H₄³⁺ as a kite, lowest π state: a lower bound from the local energy of a combination of Slater functions

An electron moves around these fixed nuclei, with positions (x, y, z) in bohr:
  1: charge 1 at (1.68, 0, 0)
  2: charge 1 at (−1.2, 0, 0)
  3: charge 1 at (−0.24, 0.96, 0)
  4: charge 1 at (−0.24, −0.96, 0)
E is the lowest level that is odd in z. In atomic units, without the constant repulsion between the nuclei, H = −∇²/2 + V, where V is the sum over the nuclei of −(charge)/(distance from the nucleus). The lowest such state is χ = z times a positive function, as it has no nodes beyond those that its symmetry forces. Since ∇²χ = 0, ∇²(χf) = χΔf, where Δf = ∇²f + 2∇χ·∇f/χ.
A variational calculation with many Gaussians gives E ≈ −1.2757 (computed). The task is to prove a lower bound without a basis set.

Terms that are alike share a coefficient, and are written as sums:
  Σ is over all the nuclei
  Σ_A is over nucleus 1
  Σ_B is over nucleus 2
  Σ_C is over nuclei 3 and 4
  Σ_K is over the pairs (2, 3) and (2, 4), 1.4 apart
  Σ_L is over the pair (3, 4), 1.9 apart
  Σ_M is over the pairs (1, 3) and (1, 4), 2.1 apart
  Σ_N is over the pair (1, 2), 2.9 apart
Inside a sum, a is the electron's distance from the first nucleus and b from the second. So |∇a| = 1 and Δa = 4/a, and c = ∇a·∇b is the cosine of the angle between the directions to the two nuclei. Also r² = x² + y² + z².

For a positive function P, which may have cusps but no kink across a surface, the local energy of φ = χP is
  W = Hφ/φ = V − ΔP/(2P).
For any state ψ of this symmetry, integration by parts gives ⟨ψ|H − W|ψ⟩ = ∫|∇ψ − ψ∇φ/φ|²/2 ≥ 0, so E ≥ inf W (Barta's inequality). If P is a linear combination of fixed functions, W ≥ a given bound is one linear constraint on the coefficients for each point, so the best bound comes from linear programs, and needs no integrals. Only a few constraints are active. Adding a multiple of f to P changes W at the rate ((V − W)f − Δf/2)/P. The sum of these rates, weighted by the active constraints' Lagrange multipliers, is the rate at which the best bound starts to change, so it gives the coefficient's sign. The exception is an f that outgrows P far away, as a negative coefficient would then make P negative. Limits are for ε → 0⁺. Where W diverges, the constraint is that its leading coefficient is not negative, and the rates are those of that coefficient. The rates use the printed coefficients. Multipliers and optimized values are only computed. The multipliers add up to 1, apart from those where W diverges, and negligible ones are left out. “Proved” means that P > 0 and W ≥ the bound were verified for all configurations by interval arithmetic on boxes, with 1/r as a coordinate far away, and with each pole bounded through its coefficient. Proved bounds are rounded down, and the gaps and their percentages come from the bounds and E as printed.

Far away, W tends to −k²/2 if P falls off as exp(−kr), so the bound can only approach E if k ≤ √(−2E) ≈ 1.60. Start with equal orbitals on all the nuclei, P = Σ(exp(−1.4a)). At a nucleus, W has a pole with coefficient 2.8/P minus the charge. For one nucleus of each kind:
  nucleus 1: P ≈ 1.117, coefficient 1.507
  nucleus 2: P ≈ 1.317, coefficient 1.126
  nucleus 3: P ≈ 1.267, coefficient 1.210
No pole is negative, and E ≥ −1.88 is proved, which leaves a gap of 0.60 to the computed E. W is lowest at (0.2, 0, 0), 1.1 from nuclei 3 and 4, which is constraint (1).

Each new term comes from a scan of simple ones, with exponents and constants sized from the variational calculation. Every candidate in turn is added, with all the coefficients roughly optimized, and is set aside if that fails or makes them very large. One of the rest is picked by how close its bound comes to the computed E, with a penalty for a long formula. The other candidates shown are sampled afterwards, favouring those that gain, but leaving out any that beat it or nearly tie. Pairs of the candidates shown are tried too, though some may be skipped. A pair is kept only if it looks clearly better than those tried that include the term picked and have no tiny coefficient. These tries are reported only when they are adopted.

Round 1. About 130 candidates are tried for a term βf, including these:
  f = Σ_L(ab exp(−0.7a − 0.7b)), Δf = Σ_L((4a/b + 4b/a − 1.4a(3 + c) − 1.4b(3 + c) + 2c + 0.98ab(1 + c)) exp(−0.7a − 0.7b)). It outgrows P far away, so β ≥ 0.
  f = r² exp(−1.4√(3 + r²)), Δf = (10 + 1.96r⁴/(3 + r²) + 1.4r⁴/((3 + r²)√(3 + r²)) − 12.6r²/√(3 + r²)) exp(−1.4√(3 + r²)). It outgrows P far away, so β ≥ 0.
  f = Σ_C(a³ exp(−1.4a)), Δf = Σ_C((18a − 14a² + 1.96a³) exp(−1.4a)). It outgrows P far away, so β ≥ 0.
  f = Σ_B(exp(−2a)), Δf = Σ_B((4 − 8/a) exp(−2a)).
  f = Σ_N((b − a) exp(−1.4b)), Δf = Σ_N((−4/a + 4/b − 8.4 + 5.6a/b − 1.96a + 1.96b + 2.8c) exp(−1.4b)).
  f = Σ_N(exp(−0.7a − 0.7b)/(a + b)), Δf = Σ_N((−2.8/(a(a + b)) − 2.8/(b(a + b)) + 0.98(1 + c)/(a + b) − 4/(a(a + b)²) − 4/(b(a + b)²) + 2.8(1 + c)/(a + b)² + 4(1 + c)/(a + b)³) exp(−0.7a − 0.7b)).
  f = y² exp(−2√(3 + r²)), Δf = (2 + 4r²y²/(3 + r²) + 2r²y²/((3 + r²)√(3 + r²)) − 18y²/√(3 + r²)) exp(−2√(3 + r²)).
With all the coefficients optimized again:
  f | rate at (1) | best β | bound
  Σ_L(ab exp(−0.7a − 0.7b)) | −0.52 | no gain (meaning under about 1% of what is left to gain)
  r² exp(−1.4√(3 + r²)) | −0.59 | no gain
  Σ_C(a³ exp(−1.4a)) | −2.8 | no gain
  Σ_B(exp(−2a)) | −0.047 | −0.40 | −1.85
  Σ_N((b − a) exp(−1.4b)) | 0.54 | 0.21 | −1.77
  Σ_N(exp(−0.7a − 0.7b)/(a + b)) | 0.096 | 32 | −1.44
  y² exp(−2√(3 + r²)) | −0.042 | −4.0 | −1.70
Keep Σ_N(exp(−0.7a − 0.7b)/(a + b)), so that P = Σ(exp(−1.4a)) + β Σ_N(exp(−0.7a − 0.7b)/(a + b)).
With β = 30, E ≥ −1.436 is proved, which leaves a gap of 0.16.
At the optimum, the active constraint is:
  (1) (−0.6, 0, 1.9), 2.0 from nucleus 2: multiplier 1

Round 2. About 130 candidates are tried for a term γf, including these:
  f = Σ_C(a³ exp(−1.4a)). It outgrows P far away, so γ ≥ 0.
  f = Σ_M(b² exp(−1.4a)), Δf = Σ_M((10 − 5.6b²/a + 1.96b² − 5.6bc) exp(−1.4a)). It outgrows P far away, so γ ≥ 0.
  f = Σ_L(exp(−0.7a − 0.7b)), Δf = Σ_L((−2.8/a − 2.8/b + 0.98(1 + c)) exp(−0.7a − 0.7b)).
  f = exp(−1.4√(3 + r²)), Δf = (1.96r²/(3 + r²) + 1.4r²/((3 + r²)√(3 + r²)) − 7/√(3 + r²)) exp(−1.4√(3 + r²)).
  f = Σ_N((b² − a²) exp(−2b)), Δf = Σ_N((8a²/b − 16b − 4a² + 8ac + 4b²) exp(−2b)).
  f = Σ_K((a² − b²) exp(−2a)), Δf = Σ_K((−16a + 8b²/a + 4a² − 4b² + 8bc) exp(−2a)).
  f = Σ_N((a² − b²) exp(−2a)), Δf = Σ_N((−16a + 8b²/a + 4a² − 4b² + 8bc) exp(−2a)).
With all the coefficients optimized again:
  f | rate at (1) | best γ | bound
  Σ_C(a³ exp(−1.4a)) | 0.0050 | no gain
  Σ_M(b² exp(−1.4a)) | −0.22 | no gain
  Σ_L(exp(−0.7a − 0.7b)) | 0.024 | 4.7 | −1.368
  exp(−1.4√(3 + r²)) | 0.020 | 3.1 | −1.399
  Σ_N((b² − a²) exp(−2b)) | 0.26 | 0.046 | −1.423
  Σ_K((a² − b²) exp(−2a)) | 0.14 | 0.079 | −1.424
  Σ_N((a² − b²) exp(−2a)) | 0.030 | 0.073 | −1.434
Keep Σ_L(exp(−0.7a − 0.7b)), so that P = Σ(exp(−1.4a)) + β Σ_N(exp(−0.7a − 0.7b)/(a + b)) + γ Σ_L(exp(−0.7a − 0.7b)).
With γ = 5 and β = 14, E ≥ −1.369 is proved, which leaves a gap of 0.093.
At the optimum, the active constraint is:
  (1) (−1.1, 0, 1.3), 1.3 from nucleus 2: multiplier 1

Round 3. So far k = 1.4. Try other values in P = Σ(exp(−ka)) + β Σ_N(exp(−0.5ka − 0.5kb)/(a + b)) + γ Σ_L(exp(−0.5ka − 0.5kb)), optimizing the coefficients for each:
  k = 1.1: −1.653
  k = 1.2: −1.481
  k = 1.3: −1.384
  k = 1.4: −1.368
  k = 1.5: −1.403
So k stays at 1.4.

Round 4. About 130 candidates are tried for a term δf, including these:
  f = Σ_C(exp(−1.4a)/(2 + a)), Δf = Σ_C((−5.6/(a(2 + a)) + 1.96/(2 + a) − 4/(a(2 + a)²) + 2.8/(2 + a)² + 2/(2 + a)³) exp(−1.4a)).
  f = Σ_N((a + b)² exp(−0.7a − 0.7b)), Δf = Σ_N((8(a + b)/a − 2.8(a + b)²/a + 8(a + b)/b − 2.8(a + b)²/b + 4(1 + c) − 5.6(1 + c)(a + b) + 0.98(1 + c)(a + b)²) exp(−0.7a − 0.7b)). It outgrows P far away, so δ ≥ 0.
  f = Σ_L(exp(−1.4b)/(2 + a) + exp(−1.4a)/(2 + b)), Δf = Σ_L((−5.6/(a(2 + b)) + 1.96/(2 + b) − 4/(b(2 + b)²) + 2.8c/(2 + b)² + 2/(2 + b)³) exp(−1.4a) + (−5.6/(b(2 + a)) + 1.96/(2 + a) − 4/(a(2 + a)²) + 2.8c/(2 + a)² + 2/(2 + a)³) exp(−1.4b)).
  f = Σ_N((a + b) exp(−0.7a − 0.7b)), Δf = Σ_N((4/a − 2.8(a + b)/a + 4/b − 2.8(a + b)/b − 2.8(1 + c) + 0.98(1 + c)(a + b)) exp(−0.7a − 0.7b)). It outgrows P far away, so δ ≥ 0.
With all the coefficients optimized again:
  f | rate at (1) | best δ | bound
  Σ_C(exp(−1.4a)/(2 + a)) | −0.019 | −1.1 | −1.353
  Σ_N((a + b)² exp(−0.7a − 0.7b)) | −0.23 | no gain
  Σ_L(exp(−1.4b)/(2 + a) + exp(−1.4a)/(2 + b)) | −0.010 | −2.2 | −1.351
  Σ_N((a + b) exp(−0.7a − 0.7b)) | −0.0040 | no gain
Keep Σ_L(exp(−1.4b)/(2 + a) + exp(−1.4a)/(2 + b)), so that P = Σ(exp(−1.4a)) + β Σ_N(exp(−0.7a − 0.7b)/(a + b)) + γ Σ_L(exp(−0.7a − 0.7b)) + δ Σ_L(exp(−1.4b)/(2 + a) + exp(−1.4a)/(2 + b)).
With δ = −2, γ = 5 and β = 12, E ≥ −1.353 is proved, which leaves a gap of 0.077.

So far, P = Σ(exp(−1.4a)) + 12 Σ_N(exp(−0.7a − 0.7b)/(a + b)) + 5 Σ_L(exp(−0.7a − 0.7b)) − 2 Σ_L(exp(−1.4b)/(2 + a) + exp(−1.4a)/(2 + b))
gives E ≥ −1.353. The gap is 6.1% of the binding energy, −E.

The search went further. Those steps are left out, as each gained little or was not proved, but they did lead to a better bound. The best one proved is E ≥ −1.333, which leaves a gap of 0.057, and comes from
  P = Σ(exp(−1.4a)) + 10.7 Σ_N(exp(−0.7a − 0.7b)/(a + b)) + 3.2 Σ_L(exp(−0.7a − 0.7b)) − 3 Σ_L(exp(−1.4b)/(2 + a) + exp(−1.4a)/(2 + b)) − 1.5 Σ_A(exp(−1.4a)/(2 + a)) + 0.14 Σ_K((a − b) exp(−1.4a)).